A lower bound from overlapping impurity models for a 2×4 ladder in the Hubbard model

The eight sites have one orbital each, and the 10 bonds are 1–2–3–4, 5–6–7–8, 1–5, 2–6, 3–7 and 4–8. The Hamiltonian is H = −t Σ hᵢⱼ + Σ εᵢnᵢ + U Σ nᵢ↑nᵢ↓, where hᵢⱼ = Σσ (c†ᵢσ cⱼσ + h.c.) hops along a bond. Here t = 1 and U = 4, so energies are in units of t. The site energy εᵢ is 1 on sites 1, 4, 5 and 8, and 0 elsewhere.

We bound E₀, the lowest energy of this finite lattice model with six electrons, by writing H as small impurity models plus free electrons.

Bounds are rounded outwards (lower ones down, upper ones up). Gaps and their percentages come from the printed numbers.

The one-electron levels are −2.414, −1, −0.414, 0.414, 1 (twice), 2.414 and 3, so six free electrons close a shell below a gap of 0.828. The best determinant found, which breaks spin symmetry with |n↑ − n↓| up to 0.66, gives −3.055 and a Lanczos vector of spin 0 over 3136 determinants gives E₀ ≤ −4.139. The difference, 1.084, serves as the correlation energy.

Let P be the spin-summed density matrix of free electrons at a temperature τ. For τ = 0.7, the best of seven tried for single sites, the chemical potential is −0.15 and the occupations, each rounded from its full value, are 1.92, 1.54, 1.19, 0.62, 0.33 (×2), 0.05 and 0.02. In P, site i is tied to just one other orbital, its bath fᵢ ∝ Σ Pᵢⱼcⱼ over j ≠ i. Since 4n↑n↓ = 2(n − 1)² + 2(n − 1), we take from H, for each site, the two-orbital piece 2(nᵢ − 1)² − vΣσ(c†ᵢσfᵢσ + h.c.) + a(nᵢ − 1) + b(Σσ f†ᵢσfᵢσ − 1), with fᵢ normalized. What remains has no interaction, and the lowest energies of all the parts add up to a lower bound, although the fᵢ overlap. A piece's lowest energy is taken over all electron numbers. Below, fᵢ is row i of 100P, rounded and without its smallest entries, for the first of the equivalent sites; v, a and b are tuned; and the slack is the piece's mean in the symmetry-averaged trial state less its bound.

sites | fᵢ ∝ | v | a | b | energy ≥ | slack
1, 4, 5, 8 | 41c₂ + 34c₅ + 13c₆ − 10c₇ − 4c₈ + 3c₃ − 2c₄ | 0.4 | 1.97 | 0.21 | −0.5077 | 0.083
2, 3, 6, 7 | 41c₁ + 41c₃ + 37c₆ + 13c₅ − 10c₈ + 3c₄ | 0.56 | 1.27 | 0.32 | −0.5664 | 0.191

The 8 pieces add up to at least −4.2964. H's one-body matrix less theirs has eigenvalues e = −2.904, −1.906, −1.433, −1.432, −1.429, −1.421, −0.491 and −0.064, and the remainder is Σ e(n − 1) over those orbitals. With 6 electrons Σ e(n − 1) is at least −1.406, so E₀ ≥ −1.406 − 4.2964 = −5.7024. The 8 pieces' slacks add up to 1.096, which is 70% of the 1.5634 between this and the upper bound. The pieces take so much hopping that the gap at the Fermi level shrinks from 0.828 to almost nothing in the remainder.

With P unrounded, τ sets how far the baths reach. A piece can also be a bond with its baths (orthogonalized to it and each other), any one-body terms and tuned shares of U. Each bound is found and verified in about 0.07 s for sites and 0.3 s for bonds, and gaps are shares of the correlation energy.

τ | neighbours' share of Σ Pᵢⱼ², i ≠ j | E₀ ≥ from 8 sites | gap | E₀ ≥ from 10 bonds | gap
0.1 | 75% | −6.064 | 178% | −5.047 | 84%
0.2 | 78% | −5.930 | 165% | −5.009 | 80%
0.3 | 81% | −5.825 | 156% | −4.953 | 75%
0.5 | 88% | −5.702 | 144% | −4.841 | 65%
0.7 | 93% | −5.679 | 142% | −4.755 | 57%
1 | 96% | −5.714 | 145% | −4.719 | 54%
2 | 99% | −5.808 | 154% | −4.783 | 59%

At τ = 1, the 16 connected triples with their baths (up to six orbitals, 10 s) give E₀ ≥ −4.411, a gap of 25%. Without baths, the bounds and gaps are −7.561 (316%) for sites, −6.380 (207%) for bonds, −5.815 (155%) for triples and −4.941 (74%) for connected sets of four. At best, −4.411 ≤ E₀ ≤ −4.139. At other U, the best of those temperatures give:

U | best determinant | E₀ ≤ | τ | E₀ ≥ from sites | gap | τ | E₀ ≥ from bonds | gap
0.5 | −6.9815 | −7.0044 | 0.1 | −7.0518 | 207% | 0.1 | −7.0253 | 91%
1 | −6.326 | −6.421 | 0.1 | −6.623 | 213% | 0.1 | −6.504 | 87%
2 | −5.061 | −5.450 | 0.3 | −6.157 | 182% | 0.7 | −5.703 | 65%
8 | −1.871 | −2.886 | 2 | −5.157 | 224% | 1 | −3.838 | 94%